Which occupied and virtual blocks of T1 and T2 matter: three C–H σ bonds of dimethylzinc with its C3–H9 bond stretched to 2.15 Å

Dimethylzinc (C₂H₆Zn, SMILES C[Zn]C, with its heavy atoms numbered from the left), with its C3–H9 bond stretched from 1.09 to 2.15 Å. Bond lengths in Å: C3–H7, C3–H8 1.09. We keep 6 electrons in 6 localized RHF/def2-SVP orbitals, and freeze the other 42. Filled in the mean field: 1 = σ(C3–H7), 2 = σ(C3–H8), 3 = σ(C3–H9). Empty: 4 = σ*(C3–H9), 5 = σ*(C3–H7), 6 = σ*(C3–H8).

H = Σ h_pq E_pq + ½ Σ (pq|rs)(E_pq E_rs − δ_qr E_ps), where E_pq = a_p†a_q + b_p†b_q, and a and b annihilate up and down electrons. Our bounds are for this finite model, defined by these rounded integrals, with h_pq = h_qp, (pq|rs) = (qp|rs) = (rs|pq) and all others zero. Repulsion integrals under 12 were replaced by their mean field. All energies are in millihartree.
h11 = −2774, h22 = −2774, h33 = −1950, h44 = −2083, h55 = −1903, h66 = −1903, h12 = −166, h13 = −42, h14 = −35, h15 = −262, h16 = −60, h23 = −42, h24 = −35, h25 = −60, h26 = −262, h34 = −416, h35 = −42, h36 = −42, h45 = 9, h46 = 9, h56 = 7
(11|11) = 698, (11|22) = 407, (11|33) = 302, (11|44) = 393, (11|55) = 637, (11|66) = 416, (22|22) = 698, (22|33) = 302, (22|44) = 393, (22|55) = 416, (22|66) = 637, (33|33) = 427, (33|44) = 430, (33|55) = 299, (33|66) = 299, (44|44) = 499, (44|55) = 393, (44|66) = 393, (55|55) = 636, (55|66) = 423, (66|66) = 636
(12|12) = 16, (13|13) = 13, (14|14) = 25, (15|15) = 151, (16|16) = 20, (23|23) = 13, (24|24) = 25, (25|25) = 20, (26|26) = 151, (34|34) = 152, (45|45) = 21, (46|46) = 21, (56|56) = 21
(11|12) = 20, (11|25) = 30, (11|26) = 91, (11|34) = 122, (11|35) = 21, (11|46) = −20, (22|12) = 20, (22|15) = 91, (22|16) = 30, (22|34) = 122, (22|36) = 21, (22|45) = −20, (33|13) = 16, (33|14) = 17, (33|15) = 48, (33|23) = 16, (33|24) = 17, (33|26) = 48, (33|34) = −37, (44|13) = 13, (44|14) = 15, (44|15) = 87, (44|23) = 13, (44|24) = 15, (44|26) = 87, (44|34) = 30, (55|12) = 14, (55|25) = 23, (55|26) = 97, (55|34) = 123, (55|35) = 18, (55|46) = −15, (66|12) = 14, (66|15) = 97, (66|16) = 23, (66|34) = 123, (66|36) = 18, (66|45) = −15
(12|16) = 15, (12|25) = 15, (12|56) = 14, (13|14) = 18, (13|45) = 13, (14|45) = 20, (15|26) = 40, (15|34) = 40, (16|25) = 13, (16|56) = 17, (23|24) = 18, (23|46) = 13, (24|46) = 20, (25|56) = 17, (26|34) = 40, (35|45) = 13, (36|46) = 13

We want the energy E of the lowest singlet to within 0.7, using only some blocks of the three-index conditions. A block takes each factor from one class of the mean field's orbitals: occupied (o), {1,2,3}; virtual (v), {4,5,6}. The variational 2-RDM (two-electron reduced density matrix) lower bound, or bootstrap, is a semidefinite program. Its unknowns are the one- and two-body moments (expectation values), and it minimizes ⟨H⟩ under conditions that the true state meets. The moments that it finds, the minimizer, need not be those of any state. They can be taken real, and averaged over spin rotations. We start with the sum rules ⟨N⟩ = 6, ⟨E_pq N⟩ = 6⟨E_pq⟩ and ⟨S²⟩ = 0, and with ⟨O†O⟩ ≥ 0 for every O that removes two electrons (the P condition), adds two (Q) or moves one (G). At each step we try further conditions, shortlist them, and from that list keep the cheapest that meets the target, or else the cheapest that gains at least three quarters as much as the best. A new block can be a matrix of its own, or share one with other blocks, which adds the entries between them. If it joins the last matrix that we kept, we count only the rise in cost.

For orbital 1, say, α1 = a1†a1, β1 = b1†b1, α1′ = 1 − α1, n1 = E11, m1 = 2 − n1, S1 is its spin, and z1 and d1 project on zero and double occupation. A configuration lists the number of electrons in each orbital. The upper bound comes from a truncated configuration-interaction (CI) trial state, here multireference CISD (up to two electrons moved from 222000 or 220200), at −9292.76. Its main configurations, with their weights rounded down, are 222000 89.8%, 220200 7.6%, 022020 0.64%, 202002 0.64%, 221100 0.44%, 121110 0.15%. We build several such states with the help of full CI, which is affordable here, and pick one with a small error. Full CI also guides the search, by showing how much is left to gain. Numbers are computed in floating point unless they are called proved. Proved bounds are rounded outwards. Unproved energies and gains can be off by 1 in their last digit, as we round them so that they add up. Working uses the printed numbers, an expectation value given without working uses the unrounded moments, and a 0 may be a small number rounded.

Step 1. P, Q and G give −9297.15, which leaves a gap of 4.39. We show a few of the moments, rounded, in units of 10⁻⁴. We mostly pick ones that differ a lot from the trial state's, or that a test below depends on.
moment | meaning | trial state | minimizer
m1m3 | holes in σ(C3–H7) times holes in σ(C3–H9) | 46 | 152
m1n5 | holes in σ(C3–H7) times electrons in σ*(C3–H7) | 311 | 388
m2m3 | holes in σ(C3–H8) times holes in σ(C3–H9) | 46 | 152
m3n4 | holes in σ(C3–H9) times electrons in σ*(C3–H9) | 3229 | 3370
E51² | a pair from σ(C3–H7) to σ*(C3–H7) | −1656 | −1820
E53² | a pair from σ(C3–H9) to σ*(C3–H7) | 33 | 436
E62² | a pair from σ(C3–H8) to σ*(C3–H8) | −1656 | −1820
Against the trial state, the minimizer changes the terms of H that move no electrons by +7.3. Among the others, it saves most on moving a pair from σ(C3–H7) to σ*(C3–H7) (−2.5), then a pair from σ(C3–H8) to σ*(C3–H8) (−2.5), then a pair from σ(C3–H9) to σ*(C3–H9) (−1.2).
With K = n4 + n5 + n6 electrons excited, ⟨K(K − 1)⟩/⟨K⟩ would be 1 for double excitations alone. It is 1.04 in the trial state and 1.29 in the minimizer, whose excitations come in larger bunches.

To find the numbered tests, we scan thousands of simple three-index inequalities at the minimizer, and pick a few that it breaks, favouring short ones with a large estimated gain.

Erdahl's T1 condition is ⟨O†O + OO†⟩ ≥ 0 for any sum O of products of three annihilators. The three-body terms cancel.
(1) This tests the amplitude for moving a pair from σ(C3–H9) to σ*(C3–H9) with the T1 operators u = a1a5b5, v = a1a4b4 and w = a1a3b3, writing (u,v) for ⟨u†v + vu†⟩.
(u,u) = ⟨α1α5β5 + α1′α5′β5′⟩ = ⟨½ m1 + d5 − ½ m1n5⟩ = ½(209) + 91 − ½(388) = 1.5
(v,v) = ⟨α1α4β4 + α1′α4′β4′⟩ = ⟨½ m1 + d4 − ½ m1n4⟩ = ½(209) + 827 − ½(146) = 858.5
(w,w) = ⟨α1α3β3 + α1′α3′β3′⟩ = ⟨1 − ½ m1 − m3 + z3 + ½ m1m3⟩ = 10000 − ½(209) − 1722 + 826 + ½(152) = 9075.5
(u,v) = ⟨a5†b5†b4a4⟩ = ⟨½ E54²⟩ = ½(−76) = −38
(u,w) = ⟨a5†b5†b3a3⟩ = ⟨½ E53²⟩ = ½(436) = 218
(v,w) = ⟨a4†b4†b3a3⟩ = ⟨½ E43²⟩ = ½(−5432) = −2716
For O = 8u − 3v − w, (O,O) = 64(1.5) + 9(858.5) + 9075.5 − 48(−38) − 16(218) + 6(−2716) = −1062, which is impossible. The trial state gives 401.

T2 is like T1, but for products of a creator followed by two annihilators.
(2) This tests the amplitude for moving two electrons from σ(C3–H8) and σ*(C3–H9) to σ(C3–H9) and σ*(C3–H8) with the T2 operators u = E23a4, v = E23a3 and w = E64a4.
(u,u) = ⟨m3 − ½ m2m3 + ½ m2n4 − ½ m3n4 − 2 S2·S3⟩ = 1722 − ½(152) + ½(146) − ½(3370) − 2(−4) = 42
(v,v) = ⟨½ m2 + z3 − ½ m2m3⟩ = ½(209) + 826 − ½(152) = 854.5
(w,w) = ⟨½ n6 + d4 − ½ n4n6⟩ = ½(208) + 827 − ½(143) = 859.5
(u,v) = ⟨−½ E43m3 + ½ E43m2 − ½ E42E23⟩ = −½(−301) + ½(−3) − ½(−18) = 158
(u,w) = ⟨½ E32E64⟩ = ½(−426) = −213
(v,w) = 0
For O = 5u − v + w, (O,O) = 25(42) + 854.5 + 859.5 − 10(158) + 10(−213) − 2(0) = −946, which is impossible. The trial state gives 620.

A condition's cost is its number of Lagrange multipliers: one for an equation or inequality, and r(r + 1)/2 for each spin block with r rows, which makes 2034 for P, Q and G. Its least eigenvalue is that of its matrix at the current minimizer, in the moments' units, with a row for each distinct product of operators. Its gain is the rise in the bound when we add it and solve again.
condition | cost | least eigenvalue | gain
T1 on ooo | 37 | 9016 | 0.00
T1 on oov | 423 | −30 | 1.36
T1 on ovv | 423 | −28 | 0.85
T1 on vvv | 37 | 9012 | 0.00
T2 on o†oo | 423 | 0.45 | 0.00
T2 on o†ov | 1863 | −30 | 1.19
T2 on o†vv | 423 | 9000 | 0.00
T2 on v†oo | 423 | 9007 | 0.00
T2 on v†ov | 1863 | −28 | 0.72
T2 on v†vv | 423 | 0.29 | 0.00
We keep T1 on oov, and the gap falls to 3.03.

Step 2.
moment | meaning | trial state | minimizer
d5 | σ*(C3–H7) doubly occupied | 72 | 84
m1n4 | holes in σ(C3–H7) times electrons in σ*(C3–H9) | 54 | 198
m2n4 | holes in σ(C3–H8) times electrons in σ*(C3–H9) | 54 | 198
E42² | a pair from σ(C3–H8) to σ*(C3–H9) | −238 | −440
E51² | a pair from σ(C3–H7) to σ*(C3–H7) | −1656 | −1752
⟨K(K − 1)⟩/⟨K⟩ is 1.33, against 1.04 in the trial state.

(3) This tests the amplitude for moving a pair from σ(C3–H9) to σ*(C3–H9) with the T1 operators u = a2b2a6, v = a3b3a6 and w = a4b4a6.
(u,u) = ⟨α2β2α6 + α2′β2′α6′⟩ = ⟨½ n6 + z2 − ½ m2n6⟩ = ½(201) + 85 − ½(362) = 4.5
(v,v) = ⟨α3β3α6 + α3′β3′α6′⟩ = ⟨½ n6 + z3 − ½ m3n6⟩ = ½(201) + 813 − ½(181) = 823
(w,w) = ⟨α4β4α6 + α4′β4′α6′⟩ = ⟨1 − n4 − ½ n6 + d4 + ½ n4n6⟩ = 10000 − 1717 − ½(201) + 819 + ½(183) = 9093
(u,v) = ⟨a3†b3†b2a2⟩ = ⟨½ E32²⟩ = ½(90) = 45
(u,w) = ⟨a4†b4†b2a2⟩ = ⟨½ E42²⟩ = ½(−440) = −220
(v,w) = ⟨a4†b4†b3a3⟩ = ⟨½ E43²⟩ = ½(−5389) = −2694.5
For O = 6u + 3v + w, (O,O) = 36(4.5) + 9(823) + 9093 + 36(45) + 12(−220) + 6(−2694.5) = −525, which is impossible. The trial state gives 589.

(4) This tests the amplitude for moving two electrons from σ(C3–H8) and σ*(C3–H7) to σ(C3–H7) and σ*(C3–H8) with the T2 operators u = b5†a1a5, v = b6†a1a6 and w = b6†a2a5.
(u,u) = ⟨α1α5β5′ + α1′α5′β5⟩ = ⟨½ n5 − d5 + ⅔ S1·S5⟩ = ½(201) − 84 + ⅔(−19) ≈ 3.8
(v,v) = ⟨α1α6β6′ + α1′α6′β6⟩ = ⟨½ n6 − d6 + ⅔ S1·S6⟩ = ½(201) − 84 + ⅔(5) ≈ 19.8
(w,w) = ⟨α2α5β6′ + α2′α5′β6⟩ = ⟨½ n5 − ¼ m2n5 + ¼ m2n6 − ¼ n5n6 + ⅓ S2·S5 + ⅓ S2·S6 + ⅓ S5·S6⟩ = ½(201) − ¼(64) + ¼(362) − ¼(53) + ⅓(5) + ⅓(−19) + ⅓(−3) ≈ 156
(u,v) = ⟨−a5†b6†b5a6⟩ = ⟨⅔ S5·S6⟩ = ⅔(−3) = −2
(u,w) = ⟨−a1†b6†b5a2⟩ = ⟨−⅓ E12E65 − ⅙ E62E15⟩ = −⅓(−154) − ⅙(146) = 27
(v,w) = ⟨a1†a6†a5a2⟩ = ⟨⅙ E12E65 − ⅙ E62E15⟩ = ⅙(−154) − ⅙(146) = −50
For O = 3u − 2v − w, (O,O) = 9(3.8) + 4(19.8) + 156 − 12(−2) − 6(27) + 4(−50) ≈ −69, which is impossible. The trial state gives 33.

From here on we list a block on its own only if its least eigenvalue is negative, and among the six lowest for single blocks. We try only a few shared matrices: up to five that add a block to the last matrix that we kept and, from step 3, up to two that pair new blocks of the other type, T1 or T2. Where there are more to choose from, we compare their least eigenvalues, and favour low ones. We solve with 12 conditions, and list 7.
condition | cost | least eigenvalue | gain
T1 on ovv | 423 | −20 | 0.33
T2 on o†ov | 1863 | −8.1 | 0.12
T2 on v†ov | 1863 | −12 | 0.38
T2 on v†vv | 423 | −5.2 | 0.00
T1 on oov and ooo in one matrix | 262 | −5.9 | 0.08
T1 on oov and ovv in one matrix | 1233 | −37 | 1.20
T1 on oov and vvv in one matrix | 262 | −30 | 0.56
The last addition has cut the gain of T2 on o†ov from 1.19 to 0.12. We keep T1 on oov and ovv in one matrix, and the gap falls to 1.83.

Step 3.
moment | meaning | trial state | minimizer
m1m2 | holes in σ(C3–H7) times holes in σ(C3–H8) | 12 | 41
m1n4 | holes in σ(C3–H7) times electrons in σ*(C3–H9) | 54 | 86
m2n4 | holes in σ(C3–H8) times electrons in σ*(C3–H9) | 54 | 86
E51² | a pair from σ(C3–H7) to σ*(C3–H7) | −1656 | −1724
E62² | a pair from σ(C3–H8) to σ*(C3–H8) | −1656 | −1724

We solve with 12 conditions, and list 6.
condition | cost | least eigenvalue | gain
T2 on o†ov | 1863 | −1.2 | 0.03
T2 on v†ov | 1863 | −0.83 | 0.03
T1 on oov, ovv and ooo in one matrix | 487 | −6.2 | 0.27
T1 on oov, ovv and vvv in one matrix | 487 | −5.8 | 0.31
T2 on o†ov and v†ov in one matrix | 7371 | −8.4 | 0.26
T2 on o†oo and o†ov in one matrix | 3987 | −7.1 | 0.17
We keep T1 on oov, ovv and vvv in one matrix, and the gap falls to 1.52.

Step 4.
moment | meaning | trial state | minimizer
m1 | holes in σ(C3–H7) | 176 | 192
m2 | holes in σ(C3–H8) | 176 | 192
m1m2 | holes in σ(C3–H7) times holes in σ(C3–H8) | 12 | 34
E51E43 | electrons from σ(C3–H7) to σ*(C3–H7) and from σ(C3–H9) to σ*(C3–H9) | −737 | −848
E62E43 | electrons from σ(C3–H8) to σ*(C3–H8) and from σ(C3–H9) to σ*(C3–H9) | −737 | −848
Against the trial state, the minimizer changes the terms of H that move no electrons by +3.41. Among the others, it saves most on moving two electrons from σ(C3–H7) and σ(C3–H9) to σ*(C3–H9) and σ*(C3–H7) (−0.88), then two electrons from σ(C3–H8) and σ(C3–H9) to σ*(C3–H9) and σ*(C3–H8) (−0.88), then a pair from σ(C3–H7) to σ*(C3–H7) (−0.84).

We solve with 10 conditions, and list 5.
condition | cost | least eigenvalue | gain
T2 on o†ov | 1863 | −0.90 | 0.02
T2 on v†ov | 1863 | −0.31 | 0.01
T1 on oov, ovv, vvv and ooo in one matrix | 552 | −2.6 | 0.11
T2 on o†ov and v†ov in one matrix | 7371 | −6.3 | 0.17
T2 on o†oo and o†ov in one matrix | 3987 | −5.3 | 0.12
We keep T2 on o†ov and v†ov in one matrix, and the gap falls to 1.35.

Step 5.
moment | meaning | trial state | minimizer
m1 | holes in σ(C3–H7) | 176 | 189
n5 | electrons in σ*(C3–H7) | 173 | 187
n6 | electrons in σ*(C3–H8) | 173 | 187
E51² | a pair from σ(C3–H7) to σ*(C3–H7) | −1656 | −1711
E62² | a pair from σ(C3–H8) to σ*(C3–H8) | −1656 | −1711

We solve with 9 conditions, and list 4.
condition | cost | least eigenvalue | gain
T2 on o†ov, v†ov and o†oo in one matrix | 3825 | −2.0 | 0.12
T2 on o†ov, v†ov and o†vv in one matrix | 3825 | −13 | 0.27
T2 on o†ov, v†ov and v†oo in one matrix | 3825 | −8.5 | 0.28
T2 on o†ov, v†ov and v†vv in one matrix | 3825 | −2.3 | 0.13
We keep T2 on o†ov, v†ov and v†oo in one matrix, and the gap falls to 1.07.

Step 6.
moment | meaning | trial state | minimizer
m1 | holes in σ(C3–H7) | 176 | 188
m2 | holes in σ(C3–H8) | 176 | 188
m1m2 | holes in σ(C3–H7) times holes in σ(C3–H8) | 12 | 27
E51² | a pair from σ(C3–H7) to σ*(C3–H7) | −1656 | −1706
E62² | a pair from σ(C3–H8) to σ*(C3–H8) | −1656 | −1706

We solve with 7 conditions, and list 3.
condition | cost | least eigenvalue | gain
T2 on o†ov, v†ov, v†oo and o†oo in one matrix | 4635 | −5.2 | 0.12
T2 on o†ov, v†ov, v†oo and o†vv in one matrix | 4635 | −9.9 | 0.19
T2 on o†ov, v†ov, v†oo and v†vv in one matrix | 4635 | −11 | 0.26
We keep T2 on o†ov, v†ov, v†oo and v†vv in one matrix, and the gap falls to 0.81.

Step 7.
moment | meaning | trial state | minimizer
m1 | holes in σ(C3–H7) | 176 | 185
n5 | electrons in σ*(C3–H7) | 173 | 183
n6 | electrons in σ*(C3–H8) | 173 | 183
E51² | a pair from σ(C3–H7) to σ*(C3–H7) | −1656 | −1701
E62² | a pair from σ(C3–H8) to σ*(C3–H8) | −1656 | −1701
Against the trial state, the minimizer changes the terms of H that move no electrons by +2.16. Among the others, it saves most on moving a pair from σ(C3–H7) to σ*(C3–H7) (−0.69), then a pair from σ(C3–H8) to σ*(C3–H8) (−0.69), then two electrons from σ(C3–H7) and σ(C3–H9) to σ*(C3–H9) and σ*(C3–H7) (−0.40).

We solve with 5 conditions, and list 2.
condition | cost | least eigenvalue | gain
T2 on o†ov, v†ov, v†oo, v†vv and o†oo in one matrix | 5445 | −5.3 | 0.13
T2 on o†ov, v†ov, v†oo, v†vv and o†vv in one matrix | 5445 | −4.8 | 0.09
We keep T2 on o†ov, v†ov, v†oo, v†vv and o†oo in one matrix, and the gap falls to 0.68.

T2′ extends T2 by letting each of its two squares add its own single annihilators, on any of the same orbitals, to O.
These seven additions cost 23419, and meet the target. Leaving out each matrix in turn would lose 0.01 and 0.84. So T1 on oov, ovv and vvv in one matrix, the costliest that the target can spare, could now be dropped, which would save 2143 and leave a gap of 0.69. For comparison, P, Q and G would leave 1.41 with all of T1 at a cost of 2695, or 0.62 with all of T2′ at a cost of 30201.

For the conditions that we kept, the Lagrange multipliers write H as a constant plus terms with nonnegative expectation values (a sum-of-squares certificate, too long to print). Rounding them and the trial state, checking in exact arithmetic and rounding the result outwards proves −9293.44 ≤ E ≤ −9292.76.
Evaluating the certificate in the trial state shows where the remaining gap is, rounded so as to add up: 0.03 in Q, 0.21 in G, 0.01 in T1 on oov, ovv and vvv in one matrix and 0.43 in T2 on o†ov, v†ov, v†oo, v†vv and o†oo in one matrix. The other condition has under 0.01. Full CI gives −9293.30, so 0.54 of the gap is the trial state's own error.